Bounds from closed walks for the attractive Hubbard model on the body-centred cubic lattice at n = 1

Spin-½ electrons move on an infinite three-dimensional lattice. The bond vectors, in the lattice basis, are (1,0,0), (0,1,0), (0,0,1), (1,1,1). Each site has eight bonds.

  H = −Σ_bonds t T_ij + Σ_sites U d_i,

with T_ij = Σ_σ (c†_iσ c_jσ + h.c.), n_i = n_i↑ + n_i↓ and d_i = n_i↑ n_i↓. Here t = 1 and U = −2. There is n = 1 electron per site, and e is the ground-state energy per site. What do closed walks prove about e and ⟨d⟩?

Bounds are rounded outwards (lower ones down, upper ones up). Gaps come from the printed bounds, as does the percentage after “at least”, which is rounded down.

The Langer–Mattis bound. The lattice is bipartite, so averaging over particle–hole conjugation makes every ⟨n_iσ⟩ = ½. Then b_iσ = (2n_i,−σ − 1)c_iσ has {b, b†} = 1 and ⟨{c, b†}⟩ = 0, so c and b obey Pauli's principle as two orbitals would. Since d = (c†b + b†c)/4 + n_σ/2, H is quadratic in them apart from U/4 per site, and a level ε of the hopping matrix gives the block [[ε, −0.25], [−0.25, 0]] for each spin. Filling the negative levels gives
  e ≥ −0.5 − avg √(ε² + 0.25),
where avg is the mean over that matrix's spectrum. The Fermi sea in a staggered potential ±Δ, averaged over its sign, has ⟨d_i⟩ = ¼ + m_i², m_i being its staggered shift of ⟨n_i↑⟩. With |U|m² ≥ 2Δm − Δ²/|U|,
  e ≤ −0.5 + Δ²/2 − avg √(ε² + Δ²).

The band is ε = −2 cos k₁ − 2 cos k₂ − 2 cos k₃ − 2 cos(k₁ + k₂ + k₃). Let w count the walks of j steps to each site. Then Σw², averaged over the start, is M_2j = avg ε^2j.
  From the origin, by j:
    1: 1 on (−1,−1,−1), (−1,0,0), (0,−1,0), (0,0,−1), (0,0,1), (0,1,0), (1,0,0), (1,1,1). Σw² = 8.
    2: 8 on (0,0,0); 4 on 6 sites; 2 on 12 sites; 1 on 8 sites. Σw² = 216.
    3: 27 on 8 sites; 9 on 24 sites; 3 on 24 sites; 1 on 8 sites. Σw² = 8000.
    4: 216 on (0,0,0); 144 on 6 sites; 96 on 12 sites; 64 on 8 sites; 36 on 6 sites; 24 on 24 sites; 16 on 24 sites; 6 on 12 sites; 4 on 24 sites; 1 on 8 sites. Σw² = 343000.
    5: 1000 on 8 sites; 500 on 24 sites; 250 on 24 sites; 125 on 8 sites; 100 on 24 sites; 50 on 48 sites; 25 on 24 sites; 10 on 24 sites; 5 on 24 sites; 1 on 8 sites. Σw² = 16003008.
    6: 8000 on (0,0,0); 6000 on 6 sites; 4500 on 12 sites; 3375 on 8 sites; 2400 on 6 sites; 1800 on 24 sites; 1350 on 24 sites; 720 on 12 sites; 540 on 24 sites; 400 on 6 sites; 300 on 24 sites; 225 on 24 sites; 216 on 8 sites; 120 on 24 sites; 90 on 48 sites; 36 on 24 sites; 20 on 12 sites; 15 on 24 sites; 6 on 24 sites; 1 on 8 sites. Σw² = 788889024.
So M_2 = 8, M_4 = 216, M_6 = 8000, M_8 = 343000, M_10 = 16003008 and M_12 = 788889024.

In x = ε², the square root has negative even derivatives and positive odd ones. So Gauss's quadrature overestimates its mean, and Radau's, with an extra node at x = 0, underestimates it.
  One Gauss node, at M_2: e ≥ −0.5 − √(8 + 0.25) ≥ −3.3723.
  One Radau node, at M_4/M_2 = 27 with weight M_2²/M_4 = 8/27, and Δ = 0.7: −0.5 + 0.245 − (19/27) × 0.7 − (8/27)√(27 + 0.49) gives e ≤ −2.3011.
More nodes are zeros of the orthogonal polynomials P_(j+1) = εP_j − a_j P_(j−1), with a_j = 8, 19, 271/19, 89161/5149, ≈15.008, ≈16.834. Numbers marked ≈ are rounded from exact fractions, which the later steps use. An equation with ≈ has rounded coefficients, and the nodes solve the exact one. Each sum is of weight × square root, and its bound is certified from unrounded values.
  Gauss, to M_6: 19x² − 784x + 2168 = 0 at 2.98061 and 38.28255; 0.85782 × 1.79739 + 0.14218 × 6.20746 ≈ 2.42441, so e ≥ −2.9245.
  Radau, to M_8, Δ = 0.64: 271x² − 15875x + 157625 = 0 at 12.66912 and 45.91021; 0.56565 × 0.64000 + 0.35922 × 3.61645 + 0.07513 × 6.80587 ≈ 2.17244, so e ≤ −2.4676.
  Gauss, to M_10: x³ − 73.588x² + 1200.9x − 1712.5 ≈ 0 at 1.57469, 21.55197 and 50.46094; 0.74485 × 1.35081 + 0.20921 × 4.66926 + 0.04594 × 7.12116 ≈ 2.31015, so e ≥ −2.8102.
  Radau, to M_12, Δ = 0.57: x³ − 90.422x² + 2187.1x − 11504 ≈ 0 at 7.26891, 29.49501 and 53.65806; 0.48145 × 0.57000 + 0.36027 × 2.75569 + 0.12878 × 5.46076 + 0.02950 × 7.34731 ≈ 2.18720, so e ≤ −2.5247.
Walks of 16 steps give −2.7641 ≤ e ≤ −2.5509, and of 24 steps give −2.7295 ≤ e ≤ −2.5728, and of 32 steps give −2.7183 ≤ e ≤ −2.5810, in 0.2 s. By Radau's rule the lower formula is at most −2.7051.

Anderson's bound instead spreads one cell of H − μN over equivalent terms of an operator h on the sites 000 001 011 101 111 112, numbered from 1, and takes its lowest level over all particle numbers. Sites are named by position, so 100 is the site at (1,0,0). The best weights, at μ = −1, round to
  h = −4(T_12 + T_15 + T_23 + T_24 + T_26 + T_35 + T_45 + T_56)/8 − 2(d_2 + d_5)/2 + (n_2 + n_5)/2.
With 0, 1, 2, … electrons the lowest levels are about 0.00, −1.19, −2.487, −2.487, −2.487, −2.487, −2.487, −2.487, −2.487, −2.487, −2.487, −1.19, 0.00. The proved minimum gives e ≥ −2.4866 − 1 = −3.4866.
Below, U varies, and the best bounds' gap is relative to U/2 minus the upper bound.
U | Langer–Mattis | cluster | upper bound | gap
−0.5 | −2.2366 | −2.9869 | −2.1507 | 4.5%
−1 | −2.3851 | −3.1496 | −2.2904 | 5.3%
−2 | −2.7183 | −3.4866 | −2.5810 | 8.7%
−4 | −3.4725 | −4.2015 | −3.2345 | 19%
−8 | −5.1458 | −5.7588 | −4.8189 | 40%
The cluster is better in no row. At large |U| the two formulas tend to U/2 − 16/|U| and U/2 − 8/|U|.

At U = −2, a Hartree–Fock state in a doubled cell (densities that differ by up to 0.69 on equivalent sites) improves the upper bound to −2.5842, so at least 2% of the gap between the two 32-step bounds lies on the upper side. Thus −2.7183 ≤ e ≤ −2.5842. The lower bound comes from walks of 32 steps, by a separate certificate that is not shown. Since e is concave in U with slope ⟨d⟩, the chord to U = 0 gives ⟨d⟩ ≥ (−2.1035 + 2.5842)/2 ≥ 0.240, no better than the obvious ¼, and that to U = −8 gives ⟨d⟩ ≤ (−2.5842 + 5.1458)/6 ≤ 0.427. The bound −2.1035 at U = 0 is from the same Gauss rule. Uncertified, the 32-step lower bound's slope is 0.352, and the best trial state has 0.279.